Casimir bounds for Cu₁₅ as a triangle between two hexagons

All 15 sites are Cu²⁺ (s = 1/2). H = Σ J Sᵢ·Sⱼ over 24 bonds (model values, cm⁻¹):
J = 100 on 2–13, 4–14, 6–15, 8–13, 10–14, 12–15
J = 20 on 1–6, 2–3, 4–5, 7–12, 8–9, 10–11
J = −20 on 1–3, 1–5, 3–5, 7–9, 7–11, 9–11
J = 10 on 1–2, 3–4, 5–6, 7–8, 9–10, 11–12
Bound E₀, the lowest of its 32,768 energies, by splitting H into solvable pieces.

Bounds are rounded outwards (lower ones down, upper ones up). Gaps, the slack and its shares come from the printed numbers.

If H is a sum of pieces, E₀ is at least the sum of their lowest eigenvalues. S(A) sums the spins on the sites A, so S(A)² = Σ s(s+1) + 2Σ Sᵢ·Sⱼ. Two such spins of sizes a and b, coupled to c (written a ⊗ b → c), have S(A)·S(B) = [c(c+1) − a(a+1) − b(b+1)]/2. Images are under the 6 symmetries generated by (1 3 5)(2 4 6)(7 9 11)(8 10 12)(13 14 15) and (1 7)(2 8)(3 9)(4 10)(5 11)(6 12).

Minimizing each bond, E₀ ≥ −6×10×(1/2)×(1/2 + 1) − 6×20×(1/2)×(1/2) − 6×20×(1/2)×(1/2 + 1) − 6×100×(1/2)×(1/2 + 1) = −615. That would need S₂·S(1,3,13) = −3×0.75 = −2.25, below its minimum −1.25.

A star is a site with some of its neighbours. A linear program shares the couplings among stars:
  10 S₂·S(1,3,13) ≥ −10×(1/2)×(3/2 + 1) = −12.5 [6 images]
  10 S₂·S(3,13) ≥ −10×(1/2)×(1 + 1) = −10; likewise S₄·S(5,14), S₆·S(1,15), S₈·S(9,13), S₁₀·S(11,14) and S₁₂·S(7,15)
  80 S₁₃·S(2,8) ≥ −80×(1/2)×(1 + 1) = −80; likewise S₁₄·S(4,10) and S₁₅·S(6,12)
  −20 S₁·S₃ ≥ −20×(1/2)×(1/2) = −5; likewise S₁·S₅, S₃·S₅, S₇·S₉, S₇·S₁₁ and S₉·S₁₁
Pairs in several pieces get their full J: 2×10 = 20 on 1–6; 80 + 2×10 = 100 on 2–13 (and pairs equivalent by symmetry). So E₀ ≥ −6×12.5 − 6×10 − 3×80 − 6×5 = −405. Triangles such as S(1,2,3)² gain nothing. Bicliques such as S(1,3)·S(2,5) gain nothing.

Any state's mean energy bounds E₀ from above. A collinear state with 2, 4, 6, 8, 10, 12 down satisfies every bond and gives −6×25 − 12×5 − 6×2.5 = −225. In a coupled state Sᵢ acts as gᵢS(A) (projection theorem), with g = 1 at first. Joining A to B adds the energy K times the product S(A)·S(B), where K = Σ J gᵢgⱼ over the bonds between them:
  Align S(1,3,5,7,9,11) to 3: g = 1/6, inner bonds −6×20×0.25 = −30.
  Align S(2,8) to 1: g = 1/2.
  Align S(4,10) to 1: g = 1/2.
  Align S(6,12) to 1: g = 1/2.
  S(6,12) with S₁₅, 1 ⊗ 1/2 → 1/2: product (0.75 − 2 − 0.75)/2 = −1, K = 2×100×(1/2) = 100, energy −100; g scales by (2 − 1)/0.75 = 4/3 and −1/3.
  S(4,10) with S₁₄, 1 ⊗ 1/2 → 1/2: product (0.75 − 2 − 0.75)/2 = −1, K = 2×100×(1/2) = 100, energy −100; g scales by (2 − 1)/0.75 = 4/3 and −1/3.
  S(2,8) with S₁₃, 1 ⊗ 1/2 → 1/2: product (0.75 − 2 − 0.75)/2 = −1, K = 2×100×(1/2) = 100, energy −100; g scales by (2 − 1)/0.75 = 4/3 and −1/3.
  S(2,8,13) with S(4,10,14), 1/2 ⊗ 1/2 → 1: product (2 − 0.75 − 0.75)/2 = 0.25, K = 0, energy 0; g scales by 1/2 and 1/2.
  S(1,3,5,7,9,11) with S(6,12,15), 3 ⊗ 1/2 → 5/2: product (8.75 − 12 − 0.75)/2 = −2, K = 2×20×(1/6)×(2/3) + 2×10×(1/6)×(2/3) = 20/3, energy −40/3; g scales by (12 − 2)/8.75 = 8/7 and −1/7.
  S(1,3,5,6,7,9,11,12,15) with S(2,4,8,10,13,14), 5/2 ⊗ 1 → 3/2: product (3.75 − 8.75 − 2)/2 = −3.5, K = 4×10×(4/21)×(1/3) + 4×20×(4/21)×(1/3) = 160/21, energy −80/3.
So E₀ ≤ −30 − 3×100 − 40/3 − 80/3 = −370, with S = 3/2.

method | certified E₀ | relative gap to −376.84
24 bonds | ≥ −615.00 | 63%
+ 93 stars | ≥ −405.00 | 7.5%
+ 8 triangles | ≥ −405.00 | 7.5%
+ 6 bicliques | ≥ −405.00 | 7.5%
+ mixtures of S(A)², S(B)², S(A)·S(B) on pairs, ≤ 6 connected sites, stars or bicliques (<0.1 s) | ≥ −405.00 | 7.5%
SDP, ⟨O†O⟩ ≥ 0 for O linear in the spins (19 moments, <0.1 s) | ≥ −675.01 | 79%
SDP, O quadratic (712 moments, 1 s) | ≥ −377.42 | 0.15%
collinear | ≤ −225.00 | 40%
coupled | ≤ −370.00 | 1.8%
matrix-product state (70 multiplets kept, S = 3/2, 0.7 s) | ≤ −376.84 | 0

Uncertified ⟨Sᵢ·Sⱼ⟩, averaged over images, in the matrix-product state (coupled state in brackets): −0.231 (−0.222) on 1–2, 0.235 (0.250) on 1–3, −0.318 (−0.222) on 1–6, −0.494 (−0.500) on 2–13. The last split's slack, −376.84 + 405 = 28.16, divides among its pieces by how far their means in that state (from unrounded correlations) exceed their minima:
piece | mean | minimum | share with images
10 S₂·S(1,3,13) | −10.43 | −12.5 | 44%
10 S₂·S(3,13) | −8.12 | −10 | 40%
80 S₁₃·S(2,8) | −79.10 | −80 | 10%
−20 S₁·S₃ | −4.71 | −5 | 6%